Bounds on the charge gap of 4-pyrone in the Hubbard model

The molecule is C₅H₄O₂, with the SMILES O=C1C=COC=C1. Its seven heavy atoms, numbered in that order, have one π orbital each, and the seven bonds are 1–2–…–7 and 2–7. The Hamiltonian is H = −t Σ hᵢⱼ + Σ εᵢnᵢ + U Σ nᵢ↑nᵢ↓, where hᵢⱼ = Σσ (c†ᵢσ cⱼσ + h.c.) hops along a bond. Here t = 1 and U = 3, so energies are in units of t. The site energy εᵢ is −1 on oxygen 1, −3.5 on oxygen 5, and 0 elsewhere.

E(N) is the lowest energy of this finite lattice model with N π electrons and any spin. We bound Δ = E(9) + E(7) − 2E(8), the model's ionization energy less its electron affinity.

Bounds are rounded outwards (lower ones down, upper ones up). Differences and percentages come from the printed numbers.

The Hückel levels are −4.0337, −2.0651, −1, −0.8626, 0.5445, 1 and 1.9168, so eight free electrons close a shell below a gap of 1.4071. Atom by atom, the frontier orbitals are (0.72, −0.10, −0.40, −0.25, 0.19, −0.25, −0.40) at −0.8626 and (0.33, −0.51, −0.03, 0.53, −0.26, 0.53, −0.03) at 0.5445.

energy | N = 7 | N = 8 | N = 9 | second difference
free electrons | −15.0602 | −15.9228 | −15.3783 | 1.4071
least interaction energy | 0 | 3 | 6 | 0
best determinant found (upper bounds) | −9.748 | −8.592 | −6.588 | 0.848
Lanczos vector (upper bounds) | −10.387 | −9.370 | −7.110 | 1.243

The Lanczos vectors have spins 1/2, 0 and 1/2. To prove Δ > 0, lower bounds on E(7) and E(9) must add up to more than 2×(−9.370) = −18.740. For each N we minimize ⟨H⟩ over moments for which ⟨A†B⟩ is a positive semidefinite matrix and ⟨A†(Σnᵢ − N)⟩ = 0, averaging over the symmetry (3↔7, 4↔6), and verify the dual solution in interval arithmetic. For N = 7 and 9 every multiplet has a member with total Sᶻ = ½, so that is fixed too. Rung 0 draws A and B from 1, cᵢσ, nᵢ, nᵢ↑nᵢ↓, cᵢ↑cᵢ↓ and the spins Sᵢ, and each later rung adds a family, all together with adjoints, spin-rotated images and i ↔ j.

rung | added | most moments | seconds | E(7) ≥ | E(8) ≥ | E(9) ≥ | Δ ≥ | Δ ≤
0 | – | 178 | 0.3 | −13.270 | −12.544 | −9.379 | −3.909 | 7.591
1 | nᵢ↓cᵢ↑ on the 7 atoms | 252 | 0.4 | −10.802 | −9.730 | −7.526 | 0.412 | 1.963
2 | Sᶻᵢcⱼ↑ + S⁻ᵢcⱼ↓ on the 7 bonds | 491 | 1.2 | −10.545 | −9.499 | −7.248 | 0.947 | 1.501
3 | Sᶻᵢcₖ↑ + S⁻ᵢcₖ↓ on the 8 pairs i, k two bonds apart | 950 | 4.8 | −10.488 | −9.435 | −7.198 | 1.054 | 1.373
4 | c†ⱼ↓cᵢ↑cᵢ↓ on the 7 bonds | 1410 | 11 | −10.475 | −9.426 | −7.180 | 1.085 | 1.355
5 | nᵢcⱼ↑ on the 7 bonds | 1967 | 23 | −10.436 | −9.400 | −7.141 | 1.163 | 1.303
6 | c†ᵢσ cⱼσ′ and cᵢσ cⱼσ′ on the 7 bonds | 2178 | 30 | −10.435 | −9.400 | −7.139 | 1.166 | 1.303

Rung 1 is the first to prove Δ > 0. By the last, eight electrons are favoured over both 7 and 9 for every chemical potential between −9.370 + 10.435 = 1.065 and −7.139 + 9.370 = 2.231. Rung 2 shows that the determinants' 0.848 is too low. The last brackets on the three energies are 0.048, 0.030 and 0.029 wide, which makes that on Δ 0.137 wide, or 11% of the trial states' |Δ|.

Rung 6 gives these bounds when it is told less about the sector.

rung 6 with | E(7) ≥ | E(8) ≥ | E(9) ≥ | Δ ≥ | Δ ≤
no condition on Sᶻ | −10.461 | −9.400 | −7.187 | 1.092 | 1.303
only ⟨Σnᵢ⟩ = N | −10.461 | −9.400 | −7.187 | 1.092 | 1.303

These are some of the last rung's uncertified moments, with the symmetry-averaged trial states' in brackets.

moment | N = 7 | N = 8 | N = 9
⟨n₁⟩ | 1.034 (1.032) | 1.234 (1.234) | 1.630 (1.638)
⟨n₂⟩ | 0.875 (0.873) | 0.953 (0.947) | 1.142 (1.143)
⟨n₃⟩ | 0.917 (0.918) | 1.024 (1.023) | 1.095 (1.091)
⟨n₄⟩ | 0.826 (0.823) | 0.977 (0.975) | 1.078 (1.073)
⟨n₅⟩ | 1.605 (1.611) | 1.812 (1.821) | 1.883 (1.890)
Σ⟨nᵢ↑nᵢ↓⟩ | 1.201 (1.231) | 1.762 (1.780) | 2.465 (2.483)